Low levels of the Deutsch potential in six dimensions, bounded by tangent power laws

In the continuum in six dimensions, H = −½∇² + V(r) in atomic units, with V(r) = −(1 − e^(−r))/r. A level (n,ℓ) has n radial nodes and angular momentum ℓ. Bound (0,0), (0,1), (1,0), (0,2), (1,1), (1,2), (2,1) and (1,3), with errors relative to each level's binding energy.

Bounds are rounded outwards (lower ones down, upper ones up). Errors and gaps come from the printed numbers; errors marked "under" are worst cases, rounded up.

Here V′ = 1/r² − (1 + r)e^(−r)/r² is positive, and V″ = (2 + 2r + r²)e^(−r)/r³ − 2/r³. If V is a convex function of h(r), each tangent c + a h lies below V and bounds every level from below, by min–max. Concavity gives upper bounds. Any contact radius t is valid. The tables round the best t, and give the tangent's a and c, the level in the potential a h, and the bound that results. Errors are measured from the middle of the node count's intervals, in the last table.

For h = −1/r, rV″ + 2V′ = e^(−r) is positive, so V is convex in h. Then a = 1 + (−1 − t)e^(−t) and c = −e^(−t). The Coulomb levels give E ≥ c − 0.5a²/N², with N = n + ℓ + 2.5. This is best where t³V′ = t − t(1 + t)e^(−t) equals N².
level | N | t | a | c | level of a h | lower | error
(0,0) | 2.5 | 6.3 | 0.9866 | −0.00184 | −0.07787 | −0.0798 | 2.8%
(0,1) | 3.5 | 12.3 | 0.9999395 | −0.0000046 | −0.0408114 | −0.040816 | 0.16%
(1,0) | 3.5 | 12.3 | 0.99994 | −0.000005 | −0.040811 | −0.04082 | 2.4%
(0,2) | 4.5 | 20 | 1.000000 | −2×10⁻⁹ | −0.02469136 | −0.0246914 | 0.0051%
(1,1) | 4.5 | 20 | 1.00000 | −2×10⁻⁹ | −0.0246914 | −0.024692 | 0.18%
(1,2) | 5.5 | 30 | 1.000000 | −9×10⁻¹⁴ | −0.01652893 | −0.0165290 | 0.0071%
(2,1) | 5.5 | 30 | 1.00000 | −9×10⁻¹⁴ | −0.0165289 | −0.016529 | 0.16%
(1,3) | 6.5 | 42 | 1.00000000 | −6×10⁻¹⁹ | −0.0118343195 | −0.011834320 | under 0.0003%

For h = r², rV″ − V′ = (3/r² + 3/r + 1)e^(−r) − 3/r² is negative, so V is concave in h. Then a = 0.5/t³ − 0.5(1 + t)e^(−t)/t³ and c = 0.5(3 + t)e^(−t)/t − 1.5/t. The oscillator gives E ≤ c + M√(0.5a), with M = 4n + 2ℓ + 6. This is best where t³V′ = t − t(1 + t)e^(−t) equals 0.25M².
level | M | t | a | c | level of a h | upper | error
(0,0) | 6 | 9 | 0.00068502 | −0.16658 | 0.11104 | −0.0555 | 29%
(0,1) | 8 | 16 | 0.00012207 | −0.09375 | 0.06250 | −0.0312 | 23%
(1,0) | 10 | 25 | 0.00003200 | −0.06000 | 0.04000 | −0.0199 | 50%
(0,2) | 10 | 25 | 0.00003200 | −0.06000 | 0.04000 | −0.0199 | 19%
(1,1) | 12 | 36 | 0.00001072 | −0.04167 | 0.02778 | −0.0138 | 44%
(1,2) | 14 | 49 | 4.250×10⁻⁶ | −0.03061 | 0.02041 | −0.0102 | 38%
(2,1) | 16 | 64 | 1.90735×10⁻⁶ | −0.02344 | 0.01563 | −0.0078 | 53%
(1,3) | 16 | 64 | 1.90735×10⁻⁶ | −0.02344 | 0.01563 | −0.0078 | 34%

For h = r, V″ = (2 + 2r + r²)e^(−r)/r³ − 2/r³ is negative, so V is concave in h. Then a = 1/t² − (1 + t)e^(−t)/t² and c = (2/t + 1)e^(−t) − 2/t. By scaling, E ≤ c + 0.5ε(2a)^(2/3), where ε is a node-count bound for −∇² + r.
level | ε | t | a | c | level of a h | upper | error
(0,0) | 3.8176 | 8.3 | 0.0144823 | −0.24066 | 0.18003 | −0.0606 | 22%
(0,1) | 4.6582 | 15 | 0.004444 | −0.13333 | 0.09994 | −0.0333 | 18%
(1,0) | 5.263 | 22 | 0.002066 | −0.09091 | 0.06776 | −0.0231 | 42%
(0,2) | 5.4291 | 24 | 0.001736 | −0.08333 | 0.06224 | −0.0210 | 15%
(1,1) | 5.9858 | 32 | 0.00097656 | −0.06250 | 0.04676 | −0.0157 | 36%
(1,2) | 6.6697 | 44 | 0.0005165 | −0.04545 | 0.03408 | −0.0113 | 32%
(2,1) | 7.1899 | 55 | 0.0003306 | −0.03636 | 0.02728 | −0.0090 | 45%
(1,3) | 7.3215 | 58 | 0.000297265 | −0.0344828 | 0.0258833 | −0.0085 | 28%

A validated node count gives the true levels. They are shown with the gap between the best bounds above, the uncertified mean radius, and the local power 1 + rV″/V′ there:
level | E between | envelope gap | ⟨r⟩ | power
(0,0) | −0.07765 and −0.07764 | 25% | 7.84 | −0.98
(0,1) | −0.0407501 and −0.0407500 | 18% | 14.0 | −1.00
(1,0) | −0.039859 and −0.039858 | 44% | 17.0 | −1.00
(0,2) | −0.02469015 and −0.02469014 | 15% | 22.5 | −1.00
(1,1) | −0.0246486 and −0.0246485 | 36% | 26.1 | −1.00
(1,2) | −0.01652783 and −0.01652782 | 32% | 37.5 | −1.00
(2,1) | −0.0165024 and −0.0165023 | 46% | 41.1 | −1.00
(1,3) | −0.01183431 and −0.01183429 | 28% | 51.0 | −1.00

Of the seven steps between these levels in order of energy, the envelopes prove (0,0) < (0,1).

Where the rounded working above lands on a short decimal, the bound is taken one unit further out, to allow for the digits not shown.